Checking a proposed bound for the Majorana–Hubbard model on a graph of six sites and nine bonds

The γᵢ are Hermitian, with γᵢγⱼ + γⱼγᵢ = 2δᵢⱼ, and act on 8 states, of both fermion parities. A string is a Hermitian product such as iγ₁γ₂, and squares to 1. A bound on the lowest eigenvalue E₀ is claimed by adding the numbered lines. Is the proof sound, and is the claim true?
  (a) H = 2iγ₁γ₂ − iγ₂γ₃ + iγ₂γ₄ + iγ₂γ₅ + 2iγ₃γ₄ + 2iγ₃γ₅ + 2iγ₄γ₅ + iγ₄γ₆ + iγ₅γ₆ + γ₁γ₂γ₄γ₅ + 3γ₁γ₂γ₅γ₆ + 3γ₂γ₄γ₅γ₆
    (1) 2iγ₁γ₂ + iγ₅γ₆ + 3γ₁γ₂γ₅γ₆ ≥ −4, as the strings commute, and their product keeps the three terms from all being negative
    (2) iγ₂γ₅ + iγ₄γ₆ + 3γ₂γ₄γ₅γ₆ ≥ −3, as one term is frustrated
    (3) −iγ₂γ₃ + 2iγ₃γ₄ + 2iγ₃γ₅ + γ₁γ₂γ₄γ₅ ≥ −√10, as these anticommute
    (4) iγ₂γ₄ + 2iγ₄γ₅ ≥ −√5, as these anticommute
    Claim: E₀ ≥ −7 − √5 − √10
  (b) H = −iγ₁γ₂ − iγ₂γ₃ − iγ₂γ₄ − iγ₂γ₅ − iγ₃γ₄ − iγ₃γ₅ − iγ₄γ₅ − iγ₄γ₆ − iγ₅γ₆ + 3γ₁γ₂γ₃γ₄ + 3γ₁γ₂γ₄γ₆ + 3γ₂γ₃γ₄γ₅ + 3γ₂γ₄γ₅γ₆
    (1) −iγ₂γ₅ − iγ₄γ₆ + 3γ₂γ₄γ₅γ₆ ≥ −3, as one term is frustrated
    (2) −iγ₂γ₄ − iγ₃γ₅ + 3γ₂γ₃γ₄γ₅ ≥ −3, as one term is frustrated
    (3) −iγ₁γ₂ ≥ −1
    (4) −iγ₂γ₃ − iγ₃γ₄ ≥ −√2, as these anticommute
    (5) 3γ₁γ₂γ₃γ₄ − iγ₄γ₅ + 3γ₁γ₂γ₄γ₆ ≥ −√19, as these anticommute
    (6) −iγ₅γ₆ ≥ −1
    Claim: E₀ ≥ −8 − √2 − √19

Proved bounds are rounded outwards (lower ones down, upper ones up). Percentages come from the rounded numbers as printed.

(a) Line by line:
(1) (iγ₁γ₂)(iγ₅γ₆) = −γ₁γ₂γ₅γ₆, so when the first two terms are negative the third is negative too. The least value is −6, not −4.
(2) (iγ₂γ₅)(iγ₄γ₆) = γ₂γ₄γ₅γ₆, so when the first two terms are negative the third is positive. The cheapest term to give up leaves −3.
(3) (−iγ₂γ₃ + 2iγ₃γ₄ + 2iγ₃γ₅ + γ₁γ₂γ₄γ₅)² = 10, so the minimum is −√10.
(4) (iγ₂γ₄ + 2iγ₄γ₅)² = 5, so the minimum is −√5.
The left sides add up to H. With line (1) corrected, the argument proves only E₀ ≥ −6 − 3 − √10 − √5 = −9 − √5 − √10 ≥ −14.3984, against the claimed −7 − √5 − √10 ≈ −12.3983.

For an upper bound, start from the state with iγ₁γ₂ = iγ₃γ₄ = iγ₅γ₆ = −1. With c = cos θ and s = sin θ, U = exp(iθG/2) has U†PU = cP + i·sPG if P anticommutes with G. Apply U in turn for
  G = iγ₁γ₄, c₁ = 15/17, s₁ = −8/17
  G = γ₁γ₂γ₃γ₅, c₂ = 15/17, s₂ = −8/17
Only products of the fixed strings have nonzero means in the starting state, so ⟨iγ₁γ₂⟩ = −c₁ = −15/17, ⟨iγ₂γ₃⟩ = ⟨iγ₂γ₅⟩ = ⟨iγ₃γ₅⟩ = ⟨iγ₄γ₆⟩ = 0, ⟨iγ₂γ₄⟩ = s₁c₂ = −120/289, ⟨iγ₃γ₄⟩ = ⟨γ₁γ₂γ₅γ₆⟩ = −c₁c₂ = −225/289, ⟨iγ₄γ₅⟩ = s₂ = −8/17, ⟨iγ₅γ₆⟩ = −c₂ = −15/17, ⟨γ₁γ₂γ₄γ₅⟩ = c₁s₂ = −120/289, ⟨γ₂γ₄γ₅γ₆⟩ = s₁ = −8/17. This gives ⟨H⟩ = 2·(−15/17) − 120/289 + 2·(−225/289) + 2·(−8/17) − 15/17 − 120/289 + 3·(−225/289) + 3·(−8/17) = −2810/289 ≤ −9.7231. That does not contradict the claim.

On any set of mutually anticommuting strings P, Σ⟨P⟩² ≤ 1, because the operator Σ⟨P⟩P has the mean Σ⟨P⟩² and squares to that same number. These inequalities can be added with weights. The weighted sets
  1 × {iγ₁γ₂, iγ₂γ₃, iγ₂γ₄, iγ₂γ₅}
  3 × {iγ₂γ₄, iγ₃γ₄, iγ₄γ₅, iγ₄γ₆}
  2 × {iγ₂γ₅, iγ₃γ₅, iγ₄γ₅, iγ₅γ₆}
  2 × {iγ₁γ₂, iγ₂γ₃, γ₂γ₄γ₅γ₆}
  5 × {iγ₂γ₃, iγ₃γ₅, γ₁γ₂γ₄γ₅, γ₁γ₂γ₅γ₆, γ₂γ₄γ₅γ₆}
add up to 3⟨iγ₁γ₂⟩² + 8⟨iγ₂γ₃⟩² + 4⟨iγ₂γ₄⟩² + 3⟨iγ₂γ₅⟩² + 3⟨iγ₃γ₄⟩² + 7⟨iγ₃γ₅⟩² + 5⟨iγ₄γ₅⟩² + 3⟨iγ₄γ₆⟩² + 2⟨iγ₅γ₆⟩² + 5⟨γ₁γ₂γ₄γ₅⟩² + 5⟨γ₁γ₂γ₅γ₆⟩² + 7⟨γ₂γ₄γ₅γ₆⟩² ≤ 13. By Cauchy–Schwarz, with each squared coupling divided by its coefficient in that sum,
  ⟨H⟩² ≤ 13·(4/3 + 1/8 + 1/4 + 1/3 + 4/3 + 4/7 + 4/5 + 1/3 + 1/2 + 1/5 + 9/5 + 9/7) = 96811/840,
so E₀ ≥ −10.7356. The claim is true, though its proof was not sound.

Hence −10.7356 ≤ E₀ ≤ −9.7231, a gap of 10% of the trial energy's depth below the spectrum's mean (at 0). Numerically (uncertified) E₀ ≈ −9.9063, so the lower bound has 82% of the slack.

(b) Line by line:
(1) (−iγ₂γ₅)(−iγ₄γ₆) = γ₂γ₄γ₅γ₆, so when the first two terms are negative the third is positive. The cheapest term to give up leaves −3.
(2) (−iγ₂γ₄)(−iγ₃γ₅) = γ₂γ₃γ₄γ₅, so when the first two terms are negative the third is positive. The cheapest term to give up leaves −3.
(3) (−iγ₁γ₂)² = 1, so the minimum is −1.
(4) (−iγ₂γ₃ − iγ₃γ₄)² = 2, so the minimum is −√2.
(5) (3γ₁γ₂γ₃γ₄ − iγ₄γ₅ + 3γ₁γ₂γ₄γ₆)² = 19, so the minimum is −√19.
(6) (−iγ₅γ₆)² = 1, so the minimum is −1.
The left sides add up to H. So the proof is sound, and E₀ ≥ −8 − √2 − √19 ≥ −13.7732.

For an upper bound, start from the state with iγ₁γ₃ = −1, iγ₂γ₄ = iγ₅γ₆ = 1. Apply U in turn for
  G = iγ₁γ₅, c₁ = 4/5, s₁ = −3/5
  G = iγ₂γ₃, c₂ = 15/17, s₂ = 8/17
  G = iγ₃γ₄, c₃ = 24/25, s₃ = −7/25
Then ⟨iγ₁γ₂⟩ = c₁s₂ = 32/85, ⟨iγ₂γ₃⟩ = −c₂s₃ = 21/85, ⟨iγ₂γ₄⟩ = c₂c₃ = 72/85, ⟨iγ₂γ₅⟩ = −s₁s₂ = 24/85, ⟨iγ₃γ₄⟩ = s₂ = 8/17, ⟨iγ₃γ₅⟩ = ⟨γ₁γ₂γ₄γ₆⟩ = s₁c₂c₃ = −216/425, ⟨iγ₄γ₅⟩ = s₁c₂s₃ = 63/425, ⟨iγ₄γ₆⟩ = 0, ⟨iγ₅γ₆⟩ = c₁ = 4/5, ⟨γ₁γ₂γ₃γ₄⟩ = −c₁ = −4/5, ⟨γ₂γ₃γ₄γ₅⟩ = s₁ = −3/5, ⟨γ₂γ₄γ₅γ₆⟩ = −c₁c₂c₃ = −288/425. This gives ⟨H⟩ = −32/85 − 21/85 − 72/85 − 24/85 − 8/17 + 216/425 − 63/425 − 4/5 + 3·(−4/5) + 3·(−216/425) + 3·(−3/5) + 3·(−288/425) = −4429/425 ≤ −10.4211.

Hence −13.7732 ≤ E₀ ≤ −10.4211, a gap of 32% of the trial energy's depth below the spectrum's mean (at 0). Numerically E₀ ≈ −10.5230, so the lower bound has 97% of the slack.